Exactly solvable pieces for the SU(3) Heisenberg model on the staggered dimer square lattice, J = (1/2, 1/4, 1)

SU(3) spins, each with three colours, sit on the infinite staggered dimer square lattice. Its 2D cell has two sites (A1, A2), and A2(−1,1) is A2 shifted by (−1,1) cells. Each cell's four bonds form three symmetry classes:
class 1, J₁ = 1/2: A1–A2 (making dimers)
class 2, J₂ = 1/4: A1–A2(−1,1) (making dimers)
class 3, J₃ = 1: A1–A2(−1,0), A1–A2(0,1) (making chains)
H = Σ J Pᵢⱼ counts each bond once, and Pᵢⱼ swaps two sites' colours. Bound the ground-state energy per site, e.

Decimal bounds are rounded outwards (lower ones down, upper ones up). Gaps and percentages come from the printed numbers.

Let pₖ be the mean of ⟨P⟩ over class k. The classes have 1/2, 1/2 and 1 bonds per site, so e = (1/4)p₁ + (1/8)p₂ + p₃. An operator inequality on a small piece, averaged over its symmetry copies, constrains p₁, p₂ and p₃ in any state. Minimizing e under such constraints gives a lower bound. A piece's sites are numbered as listed. The sum C of all swaps within a set equals Σ (column − row) over the boxes of its Young diagram, which has at most three rows, and subsets' diagrams combine by the Littlewood–Richardson rule. Diagrams are given by row lengths, in the order of the C terms.

Single bonds allow −1 ≤ p₁, p₂, p₃ ≤ 1, so e ≥ −11/8, with the optimum p = (−1, −1, −1).

Stars.
(a) On the three-arm star {A1, A2, A2(−1,0), A2(0,1)}, P₁₂+P₁₃+P₁₄ = C(1…4) − C(2…4) has minimum −2, at [2,1,1] [2,1] (C = −2, 0), and next −1, at [3,1] [3] (C = 2, 3). Its bonds 1–2 (class 1) and 1–3, 1–4 (class 3) give p₁ + 2p₃ ≥ −2, which the last optimum's −3 violates.
(b) The three-arm star {A1, A2(−1,0), A2(0,1), A2(−1,1)} has the levels of (a). Its bonds 1–4 (class 2) and 1–2, 1–3 (class 3) give p₂ + 2p₃ ≥ −2, which the last optimum's −3 violates.
By p₃ ≥ −1, (a) and (b), e = (1/4)p₃ + (1/4)(p₁ + 2p₃) + (1/8)(p₂ + 2p₃) ≥ −1/4 − 1/2 − 1/4 = −1, now at p = (0, 0, −1).

Complete multipartite pieces.
(c) On the square {A1, A1(1,0), A2, A2(0,1)} (opposite corners first), P₁₃+P₁₄+P₂₃+P₂₄ = C(1…4) − C(3,4) − C(1,2) has minimum −2, at [2,1,1] [2] [1,1] (C = −2, 1, −1) and [2,2] [2] [2] (C = 0, 1, 1), up to swapping like groups of sites, and next 0, for example at [2,1,1] [1,1] [1,1] (C = −2, −1, −1). Its bonds 1–3 (class 1), 2–4 (class 2) and 1–4, 2–3 (class 3) give p₁ + p₂ + 2p₃ ≥ −2, which the last optimum's −2 just meets.
They gain nothing, as p = (0, 0, −1) still satisfies the one inequality kept for these pieces.

Trial states give upper bounds.
A group of n sites, antisymmetrized in n colours, has P = −1 inside. Between groups of n and m sites with s colours in common, ⟨P⟩ = s/(nm).
Colour {A1, A2(−1,0)} with 1,2, {A2, A1(1,0)} with 2,3 and {A2(0,1), A1(1,1)} with 1,3, and repeat by (1,2) and (1,−1). Then p₁ = 1/4, p₂ = 1/4 and p₃ = (3 × (−1) + 3 × 1/4)/6 = −3/8, so e ≤ −9/32 = −0.28125.
Colour {A1, A2(−1,0), A2(0,1)} with 1,2,3 and {A2, A1(1,0), A1(0,−1)} with 1,2,3, and repeat by (1,2) and (1,−1). Then p₁ = 1/3, p₂ = 1/3 and p₃ = (4 × (−1) + 2 × 1/3)/6 = −5/9, so e ≤ −31/72 < −0.4305.
Random colours have e = 11/24, and the second state gains 8/9 on that.

Each row keeps the pieces above it, except in the last column. Gaps run from the exact fractions above to the −31/72 of the second state, relative to that gain.
pieces added | inequalities kept for these pieces (the strongest for each left side) | e ≥ | gap | e ≥ from these and single bonds
single bonds | 6 | −1.3750 | 106% | −1.3750
stars | 8 | −1.0000 | 64% | −1.0000
complete multipartite pieces | 1 | −1.0000 | 64% | −1.1250
The last column also rests on:
  for complete multipartite pieces, e = (1/8)p₁ + (3/4)p₃ + (1/8)(p₁ + p₂ + 2p₃) ≥ −1/8 − 3/4 − 1/4 = −9/8
Of the inequalities kept in all rows together, six aren't printed above, as no bound in the table needs them.

So −1.0000 ≤ e ≤ −0.4305. The second state leaves slack 4/9 in p₃ ≥ −1, 11/9 in (a) and 11/9 in (b). Multiplied by 1/4, 1/4 and 1/8, that is 19.5%, 53.7% and 26.8% of the gap of 41/72. With e ≤ −31/72, the inequalities above force p₃ ≤ −0.074. Separable pairs have p₃ ≥ 0, so there are entangled bonds in class 3.

Varying J₂ alone needs no new inequality. The bound is then a broken line:
J₂ | optimal p | e ≥
0 to 1 | (0, 0, −1) | −1
1 to 2 | (0, −1, −1/2) | −1/2 − (1/2)J₂